Building the Kantorovich potential of five electrons on 10 sites of a square lattice

A finite lattice model has five electrons, at most one per site. The sites are A (0,0), B (1,0), C (2,0), D (0,1), E (1,1), F (2,1), G (3,1), H (0,2), J (1,2), K (2,2):

  A B C
  D E F G
  H J K

The softened Coulomb pair energy 120/(r + 1) is rounded to w = 60, 50, 40, 37, 31, 30, 29 at squared distances r² = 1, 2, 4, 5, 8, 9, 10. The mean occupations are ρ = A 0.5, B 0.2, C 0.3, D 0.6, E 0.3, F 0.8, G 0.4, H 0.8, J 0.8, K 0.3. A plan is a mixture of configurations (lists of occupied sites) with these means, and V is the least mean repulsion of any plan. No quantum state with these occupations has less.

The pair energies are
   B  C  D  E  F  G  H  J  K
A 60 40 60 50 37 29 40 37 31
B    60 50 60 50 37 37 40 37
C       37 50 60 50 31 37 40
D          60 40 30 60 50 37
E             60 40 50 60 50
F                60 37 50 60
G                   29 37 50
H                      60 40
J                         60

Given any potential u on the sites, call a configuration's repulsion minus its sum of u its net energy. If c is the lowest of the 252 net energies, averaging gives V ≥ c + Σ u_i ρ_i. Start from the Hartree potential Σ_{j≠i} w_ij ρ_j, rounded: u = A 187, B 224, C 204, D 212, E 255, F 200, G 183, H 189, J 206, K 220. The lowest is BDEGK, with c = 451 − 224 − 212 − 255 − 183 − 220 = −643, so V ≥ −643 + 1018.4 = 375.4.

If every lowest configuration has at most k electrons in a set S, but ρ(S) > k, raising u on S by δ gains δ(ρ(S) − k), until a fuller configuration ties. Each step scans many sets for an S with a large gain. It lists the configurations that are lowest, then one that ties with them soonest and its present net energy.
1. S = FJ has ρ = 1.6 but gets none from BDEGK. BCDJK has 1 there, at 448 − 224 − 204 − 212 − 206 − 220 = −618, so δ = 25. Now u = (187, 224, 204, 212, 255, 225, 183, 189, 231, 220), c = −643, V ≥ 415.4.
2. S = ADFGH has ρ = 3.1 but gets at most 2 from BCDJK, BDEGK. BDFGJ has 3 there, at 444 − 224 − 212 − 225 − 183 − 231 = −631, so δ = 12. Now u = (199, 224, 204, 224, 255, 237, 195, 201, 231, 220), c = −667, V ≥ 428.6.
3. S = ACDEFHJ has ρ = 4.1 but gets at most 3 from BDEGK, BDFGJ. CDEGJ has 4 there, at 451 − 204 − 224 − 255 − 195 − 231 = −658, so δ = 9. Now u = (208, 224, 213, 233, 264, 246, 195, 210, 240, 220), c = −694, V ≥ 438.5.
4. S = HJ has ρ = 1.6 but gets 1 from BDFGJ, CDEGJ. ACFHJ has 2 there, at 429 − 208 − 213 − 246 − 210 − 240 = −688, so δ = 6. Now u = (208, 224, 213, 233, 264, 246, 195, 216, 246, 220), c = −700, V ≥ 442.1.
5. S = DH has ρ = 1.4 but gets 1 from ACFHJ, BDFGJ, CDEGJ. CDFHJ has 2 there, at 462 − 213 − 233 − 246 − 216 − 246 = −692, so δ = 8. Now u = (208, 224, 213, 241, 264, 246, 195, 224, 246, 220), c = −708, V ≥ 445.3.
6. S = GHJK has ρ = 2.3 but gets 2 from ACFHJ, BDFGJ, CDEGJ, CDFHJ. AEGHJ has 3 there, at 432 − 208 − 264 − 195 − 224 − 246 = −705, so δ = 3. Now u = (208, 224, 213, 241, 264, 246, 198, 227, 249, 223), c = −714, V ≥ 446.2.
7. S = JK has ρ = 1.1 but gets 1 from ACFHJ, AEGHJ, BDFGJ, CDEGJ, CDFHJ. BDFJK has 2 there, at 474 − 224 − 241 − 246 − 249 − 223 = −709, so δ = 5. Now u = (208, 224, 213, 241, 264, 246, 198, 227, 254, 228), c = −719, V ≥ 446.7.
8. S = ADFGHK has ρ = 3.4 but gets at most 3 from ACFHJ, AEGHJ, BDFGJ, BDFJK, CDEGJ, CDEJK, CDFHJ. AEFHK has 4 there, at 455 − 208 − 264 − 246 − 227 − 228 = −718, so δ = 1. Now u = (209, 224, 213, 242, 264, 247, 199, 228, 254, 229), c = −722, V ≥ 447.1.
9. S = ADFGHJK has ρ = 4.2 but gets 4 from ACFHJ, AEFHK, AEGHJ, BDFGJ, BDFHK, BDFJK, CDFHJ. ADFGJ has 5 there, at 430 − 209 − 242 − 247 − 199 − 254 = −721, so δ = 1. Now u = (210, 224, 213, 243, 264, 248, 200, 229, 255, 230), c = −726, V ≥ 447.3.

The lowest configurations can now be mixed into ρ, and such a plan attains the bound:
probability | configuration | repulsion | sum of u
0.3 | CDFHJ | 37 + 60 + 31 + 37 + 40 + 60 + 50 + 37 + 50 + 60 = 462 | 1188
0.2 | AEGHJ | 50 + 29 + 40 + 37 + 40 + 50 + 60 + 29 + 37 + 60 = 432 | 1158
0.1 | ADFGJ | 60 + 37 + 29 + 37 + 40 + 30 + 50 + 60 + 50 + 37 = 430 | 1156
0.1 | AEFHK | 50 + 37 + 40 + 31 + 60 + 50 + 50 + 37 + 60 + 40 = 455 | 1181
0.1 | AFGHJ | 37 + 29 + 40 + 37 + 60 + 37 + 50 + 29 + 37 + 60 = 416 | 1142
0.1 | BDFHK | 50 + 50 + 37 + 37 + 40 + 60 + 37 + 37 + 60 + 40 = 448 | 1174
0.1 | BDFJK | 50 + 50 + 40 + 37 + 40 + 50 + 37 + 50 + 60 + 60 = 474 | 1200
Hence V = 0.3·462 + 0.2·432 + 0.1·430 + 0.1·455 + 0.1·416 + 0.1·448 + 0.1·474 = 447.3, which is 61.99 below the mean field, Σ_{i<j} w_ij ρ_i ρ_j = 509.29. Relative to that 61.99, the gap was 116% initially, 30% after step 2, 3.2% after step 5, 0.97% after step 7 and 0.32% after step 8.

Other starting points would have given:
trial potential | u, rounded | lowest | V ≥ | gap
zero | 0, 0, 0, 0, 0, 0, 0, 0, 0, 0 | ACGHK | 380 | 109%
the Fermi–Amaldi potential, 4/5 of Σ_{j≠i} w_ij ρ_j | 150, 179, 163, 170, 204, 160, 146, 151, 165, 176 | BEGHK | 388.9 | 94%
the potential of ρ less the one unit of charge nearest the site (its own first) | 157, 176, 162, 188, 213, 188, 147, 177, 194, 178 | ACEHK | 433.4 | 22%